BHe⁶⁺ at a bond length of 0.4: bounding the mean distance from the nucleus of charge 2 from both sides by a moment bootstrap

An electron moves around two fixed nuclei on the z axis: A, of charge 5, at z = −0.2, and B, of charge 2, at z = 0.2. The boron nucleus is A, not B. The electron's distances are a from A and b from B. E is the ground-state energy. In atomic units, without the constant Coulomb energy between A and B,
  H = −∇²/2 + V, with V = −5/a − 2/b.
Take it as known from a trial state that E ≤ −17.5588. The trial state's other means are not bounds, however. The task is to bound the mean distance from the nucleus of charge 2 in the exact state, without a basis set.

The configurations are |a − b| ≤ 0.4 ≤ a + b. Let c = (a² + b² − 0.16)/(2ab), the cosine of the angle between the directions to A and B. The lowest state is unique and has no nodes, so it is a function of a and b. With Δ = ∇²,
  |∇a|² = 1, |∇b|² = 1, ∇a·∇b = c, Δa = 2/a, Δb = 2/b.
The quantity to bound is the mean of O = b. In the trial state, which comes from a large variational calculation, this mean is about 0.446 (computed).

Let ψ be the lowest state, ⟨X⟩ the mean of X with weight |ψ|², and g = ∇ ln ψ. For any function f, ⟨f(H − E)⟩ = 0, which after integrating by parts reads
  ⟨f|g|²/2 + f(V − E) − Δf/4⟩ = 0.
For any vector field Y, integrating by parts gives
  ⟨Y·g + div Y/2⟩ = 0,
where div(h∇v) = ∇h·∇v + hΔv. Here Y and ∇f must stay bounded near the charges, have no jumps, and grow at most like a power, so that no boundary term is left. The bootstrap keeps a few of these identities, forgets that they come from a wave function, and allows any probability distribution of the configuration and of g that satisfies them. The bound is the most extreme mean of any allowed distribution. An identity that this distribution already satisfies can't improve it alone. One that it violates may not either, if other distributions tie with it. To prove a bound, add the identities with multipliers, so that f and Y become sums. Completing the square in g gives
  ⟨f(V − E) − Δf/4 + div Y/2 − |Y|²/(2f)⟩ ≤ 0, provided that f ≥ 0.
As f ≥ 0, this stays true with E raised to −17.5588. Call the function in these brackets U. Then if O + U ≥ C everywhere, ⟨O⟩ ≥ C, and if O − U ≤ C everywhere, ⟨O⟩ ≤ C. “Proved” means that this was verified rigorously for all configurations by Bernstein subdivision. Proved bounds are rounded outwards. Limits are for ε → 0⁺, and a vanishing probability can still add to a mean that is large there. The distributions are rounded, so they meet even the kept identities only to within about 3% of their terms.

Each round scans a list of 27 simple identities (28 for the upper bound) for single additions, taking each f with its matching Y. It also looks for groups, by adding all the identities up to some degree and, if they gain, dropping the least useful in turn. It sets aside additions that gain too little, are numerically doubtful, or would bring more than 6 new identities or 14 in all. Of the rest it keeps the one with the largest estimate of ln(old gap/new gap)/(n + 1), even if another has a better bound. Here n is the number of identities added, and the gap is to the trial state's mean of O. Any other additions shown are picked afterwards, and only if their bounds are worse and don't nearly tie. The tests on the distributions also come afterwards, and play no part in the choice.

First the lower bound. Start with (1), (2) and (3):
  (1) f = 1: ⟨|g|²⟩/2 − 5⟨1/a⟩ − 2⟨1/b⟩ − E = 0.
  (2) Y = ∇a: ⟨∇a·g⟩ + ⟨1/a⟩ = 0.
  (3) Y = ∇b: ⟨∇b·g⟩ + ⟨1/b⟩ = 0.
With f = 0.0016 and Y = 0.008∇a + 0.01∇b, ⟨O⟩ ≥ 0.09 is proved.

Round 1. Some of the candidate identities:
  (4) f = ab: ⟨ab|g|²⟩/2 − ⟨a/b⟩/2 − ⟨b/a⟩/2 − 2⟨a⟩ − 5⟨b⟩ − ⟨c⟩/2 − E⟨ab⟩ = 0.
  (5) Y = ab∇a: ⟨ab∇a·g⟩ + 3⟨b⟩/2 + ⟨ac⟩/2 = 0.
  (6) Y = ab∇b: ⟨ab∇b·g⟩ + 3⟨a⟩/2 + ⟨bc⟩/2 = 0.
  (7) f = b: ⟨b|g|²⟩/2 − ⟨1/b⟩/2 − 2 − 5⟨b/a⟩ − E⟨b⟩ = 0.
  (8) Y = b∇a: ⟨b∇a·g⟩ + ⟨b/a⟩ + ⟨c⟩/2 = 0.
  (9) Y = a∇a: ⟨a∇a·g⟩ + 3/2 = 0.
  (10) Y = a∇b: ⟨a∇b·g⟩ + ⟨a/b⟩ + ⟨c⟩/2 = 0.
  (11) f = b²: ⟨b²|g|²⟩/2 − 3/2 − 5⟨b²/a⟩ − 2⟨b⟩ − E⟨b²⟩ = 0.
  (12) Y = b²∇a: ⟨b²∇a·g⟩ + ⟨b²/a⟩ + ⟨bc⟩ = 0.
  (13) Y = b²∇b: ⟨b²∇b·g⟩ + 2⟨b⟩ = 0.
  (14) f = a: ⟨a|g|²⟩/2 − ⟨1/a⟩/2 − 5 − 2⟨a/b⟩ − E⟨a⟩ = 0.
  (15) f = a²: ⟨a²|g|²⟩/2 − 3/2 − 2⟨a²/b⟩ − 5⟨a⟩ − E⟨a²⟩ = 0.
  (16) Y = a²∇a: ⟨a²∇a·g⟩ + 2⟨a⟩ = 0.
  (17) Y = a²∇b: ⟨a²∇b·g⟩ + ⟨a²/b⟩ + ⟨ac⟩ = 0.
Adding identities to those kept so far would give (computed):
  (4), (5) and (6): ⟨O⟩ ≥ 0.19
  (7), (8), (9) and (10): ⟨O⟩ ≥ 0.38
  (11), (12) and (13): ⟨O⟩ ≥ 0.22
  (9), (10) and (14): ⟨O⟩ ≥ 0.34
  (15), (16) and (17): ⟨O⟩ ≥ 0.32
Keep (7), (8), (9) and (10). Leaving one of them out would give, for example (computed):
  (7), (8) and (9) alone: ⟨O⟩ ≥ 0.33
  (7), (8) and (10) alone: ⟨O⟩ ≥ 0.28
With f = 0.0566 + 0.0282b and Y = (0.235 − 0.19a + 0.3b)∇a + (0.075 + 0.18a)∇b, ⟨O⟩ ≥ 0.375 is proved.
The allowed distribution with the smallest ⟨O⟩ is about this one (computed), which no wave function has:
  probability 0.39 at a = 0.174, b = 0.273 (on the side of A), with g = −4.41∇a − 1.65∇b
  probability 0.37 at a = 0.157, b = 0.557 (on the axis, on the side of A), with g = −5.15∇a − 1.4∇b
  probability 0.24 at a = 0.53, b = 0.186 (on the side of B), with g = −3.07∇a − 2.76∇b
  probability 0.019ε at a = 1/ε, b = 1/ε + 0.4 (far away, on the axis, on the side of A), with g = −3.9∇a − 6.38∇b

Round 2. Some of the candidate identities, tested on this distribution with E = −17.5588:
  (4) as above.
    Here the left side tends to +∞.
  (6) as above.
    Here the left side tends to −∞.
  (5) as above.
    Here the left side tends to −∞.
  (18) Y = b∇b: ⟨b∇b·g⟩ + 3/2 = 0.
    Here the left side is −1.68 + 1.50 ≈ −0.18.
  (14) as above.
    Here the left side is 4.65 − 2.53 − 5.00 − 2.07 + 4.78 ≈ −0.17.
  (11) as above.
    Here the left side tends to +∞.
  (12) as above.
    Here the left side tends to −∞.
  (13) as above.
    Here the left side tends to −∞.
  (15) as above.
    Here the left side tends to +∞.
  (16) as above.
    Here the left side tends to −∞.
  (17) as above.
    Here the left side tends to −∞.
Adding identities to those kept so far would give (computed):
  (4), (5) and (6): ⟨O⟩ ≥ 0.424
  (18): ⟨O⟩ ≥ 0.381
  (14): no gain (meaning under about 1% of what is left to gain)
  (11), (12) and (13): ⟨O⟩ ≥ 0.404
  (15), (16) and (17): ⟨O⟩ ≥ 0.419
Keep (4), (5) and (6). Leaving one of them out would give, for example (computed):
  (4) and (6) alone: ⟨O⟩ ≥ 0.387
  (4) and (5) alone: ⟨O⟩ ≥ 0.386
With f = 0.12305 − 0.096b + 0.03ab and Y = (0.513 − 0.375a − 0.2b + 0.7ab)∇a + (0.0495 + 0.4a − 0.74ab)∇b, ⟨O⟩ ≥ 0.423 is proved.
The allowed distribution with the smallest ⟨O⟩ is about this one (computed), which no wave function has:
  probability 0.38 at a = 0.17, b = 0.28 (on the side of A), with g = −4.37∇a − 0.84∇b
  probability 0.31 at a = 0.129, b = 0.529 (on the axis, on the side of A), with g = −5.47∇a − 0.68∇b
  probability 0.18 at a = 0.54, b = 0.72 (on the side of A), with g = −6.69∇a + 0.34∇b
  probability 0.13 at a = 0.594, b = 0.194 (on the axis, on the side of B), with g = −3.08∇a − 1.87∇b

Round 3. Some of the candidate identities, tested on this distribution with E = −17.5588:
  (14) as above.
    Here the left side is 4.21 − 2.60 − 5.00 − 1.68 + 4.90 ≈ −0.17.
  (16) as above.
    Here the left side is −0.638 + 0.558 ≈ −0.080.
  (18) as above.
    Here the left side is −1.65 + 1.50 ≈ −0.15.
  (11) as above.
    Here the left side is 3.85 − 1.50 − 5.14 − 0.85 + 3.77 ≈ 0.13.
  (12) as above.
    Here the left side is −1.27 + 1.03 + 0.24 ≈ 0.00.
  (13) as above.
    Here the left side is −1.00 + 0.85 ≈ −0.15.
Adding identities to those kept so far would give (computed):
  (14): ⟨O⟩ ≥ 0.4270
  (16): ⟨O⟩ ≥ 0.4293
  (18): ⟨O⟩ ≥ 0.4247
  (11), (12) and (13): ⟨O⟩ ≥ 0.4272
Keep (16). With f = 0.1267 − 0.1068b + 0.03ab and Y = (0.5847 − 0.36a − 0.39b − 0.18a² + 0.75ab)∇a + (0.019 + 0.48a − 0.6ab)∇b, ⟨O⟩ ≥ 0.4284 is proved.
The allowed distribution with the smallest ⟨O⟩ is about this one (computed), which no wave function has:
  probability 0.45 at a = 0.166, b = 0.338 (on the side of A), with g = −4.66∇a − 0.7∇b
  probability 0.19 at a = 0.449, b = 0.703 (on the side of A), with g = −5.72∇a − 0.74∇b
  probability 0.13 at a = 0.51, b = 0.17 (on the side of B), with g = −3.18∇a − 1.91∇b
  probability 0.12 at a = 0.08, b = 0.48 (on the axis, on the side of A), with g = −5.18∇a − 0.45∇b
  probability 0.11 at a = 0.41, b = 0.59 (on the side of A), with g = −5.05∇a − ∇b

Round 4. Some of the candidate identities, tested on this distribution with E = −17.5588:
  (17) as above.
    Here the left side is −0.450 + 0.323 + 0.152 ≈ 0.025.
  (18) as above.
    Here the left side is −1.46 + 1.50 ≈ 0.04.
  (12) as above.
    Here the left side is −1.22 + 0.97 + 0.21 ≈ −0.04.
  (13) as above.
    Here the left side is −0.875 + 0.861 ≈ −0.014.
Adding identities to those kept so far would give (computed):
  (17): ⟨O⟩ ≥ 0.4327
  (18): no gain
  (12): ⟨O⟩ ≥ 0.4298
  (13): no gain
Keep (17). With f = 0.1259 − 0.0948b + 0.025ab and Y = (0.5672 − 0.266a − 0.3b − 0.22a² + 0.53ab)∇a + (0.0302 + 0.38a + 0.17a² − 0.52ab)∇b, ⟨O⟩ ≥ 0.4322 is proved.

Now the upper bound. Start with (1), (2) and (3).
No bound is found with these alone, so the search first adds (11), (12) and (13).
With f = 0.007 + 0.1515b² and Y = (0.048 + 0.7b²)∇a + (0.014 + 0.15b²)∇b, ⟨O⟩ ≤ 0.473 is proved.
The allowed distribution with the largest ⟨O⟩ is about this one (computed), which no wave function has:
  probability 0.64 at a = 0.2, b = 0.42 (on the side of A), with g = −5.08∇a − 1.2∇b
  probability 0.25 at a = 0.28, b = 0.68 (on the axis, on the side of A), with g = −4.82∇a − 1.1∇b
  probability 0.11 at a = 0.085, b = 0.315 (between A and B, on the side of A), with g = −5.33∇a − 1.3∇b
  probability 0.58ε at a = 0.4 + ε, b = ε (at B), with g = −6.86∇a − 2∇b

Round 1. Some of the candidate identities, tested on this distribution with E = −17.5588:
  (7) as above.
    Here the left side is 7.5 − 1.4 − 2.0 − 11.8 + 8.3 ≈ 0.6.
  (8) as above.
    Here the left side is −2.62 + 2.36 + 0.18 ≈ −0.08.
  (18) as above.
    Here the left side is −1.65 + 1.50 ≈ −0.15.
  (14) as above.
    Here the left side is 3.31 − 2.69 − 5.00 − 1.34 + 3.64 ≈ −2.08.
  (9) as above.
    Here the left side is −1.15 + 1.50 ≈ 0.35.
  (10) as above.
    Here the left side is −0.749 + 0.669 + 0.177 ≈ 0.097.
Adding identities to those kept so far would give (computed):
  (7), (8) and (18): ⟨O⟩ ≤ 0.4589
  (7), (8), (9), (14) and (18): ⟨O⟩ ≤ 0.4538
  (9), (10) and (14): ⟨O⟩ ≤ 0.4596
Keep (7), (8), (9), (14) and (18). Leaving one of them out would give, for example (computed):
  (7), (8), (14) and (18) alone: ⟨O⟩ ≤ 0.4589
  (7), (8), (9) and (18) alone: ⟨O⟩ ≤ 0.4588
With f = 0.03183 − 0.025a + 0.118b + 0.02b² and Y = (0.1235 − 0.13a + 0.7b − 0.03b²)∇a + (0.1058 − 0.13b + 0.11b²)∇b, ⟨O⟩ ≤ 0.4541 is proved.
The allowed distribution with the largest ⟨O⟩ is about this one (computed), which no wave function has:
  probability 0.632 at a = 0.171, b = 0.377 (on the side of A), with g = −4.82∇a − 0.97∇b
  probability 0.21 at a = 0.29, b = 0.69 (on the axis, on the side of A), with g = −4.8∇a − 0.59∇b
  probability 0.087 at a = 1.1, b = 0.7 (on the axis, on the side of B), with g = −4.71∇a − 0.71∇b
  probability 0.058 at a = 0.414, b = 0.085 (on the side of B), with g = −4.07∇a − 3.02∇b
  probability 0.013 at a = 0.03, b = 0.43 (on the axis, on the side of A), with g = −4.85∇a − 0.82∇b

Round 2. Some of the candidate identities, tested on this distribution with E = −17.5588:
  (16) as above.
    Here the left side is −0.805 + 0.578 ≈ −0.227.
  (19) f = b³: ⟨b³|g|²⟩/2 − 3⟨b⟩ − 5⟨b³/a⟩ − 2⟨b²⟩ − E⟨b³⟩ = 0.
    Here the left side is 1.88 − 1.36 − 2.49 − 0.47 + 2.35 ≈ −0.09.
  (20) Y = b³∇a: ⟨b³∇a·g⟩ + ⟨b³/a⟩ + 3⟨b²c⟩/2 = 0.
    Here the left side is −0.706 + 0.498 + 0.230 ≈ 0.022.
  (21) Y = b³∇b: ⟨b³∇b·g⟩ + 5⟨b²⟩/2 = 0.
    Here the left side is −0.587 + 0.588 ≈ 0.001.
  (6) as above.
    Here the left side is −0.656 + 0.434 + 0.117 ≈ −0.105.
  (10) as above.
    Here the left side is −1.10 + 0.80 + 0.19 ≈ −0.11.
Adding identities to those kept so far would give (computed):
  (16): ⟨O⟩ ≤ 0.4531
  (19), (20) and (21): ⟨O⟩ ≤ 0.4500
  (6): ⟨O⟩ ≤ 0.4531
  (10): ⟨O⟩ ≤ 0.4536
Keep (19), (20) and (21). Leaving one of them out would give, for example (computed):
  (19) and (20) alone: ⟨O⟩ ≤ 0.4515
  (19) and (21) alone: no gain
With f = 0.04558 − 0.0243a + 0.12b − 0.0915b² + 0.135b³ and Y = (0.154 − 0.13a + 0.94b − 1.05b² + b³)∇a + (0.1451 − 0.43b + 0.646b² − 0.2b³)∇b, ⟨O⟩ ≤ 0.4503 is proved.

Together, 0.4322 ≤ ⟨O⟩ ≤ 0.4503.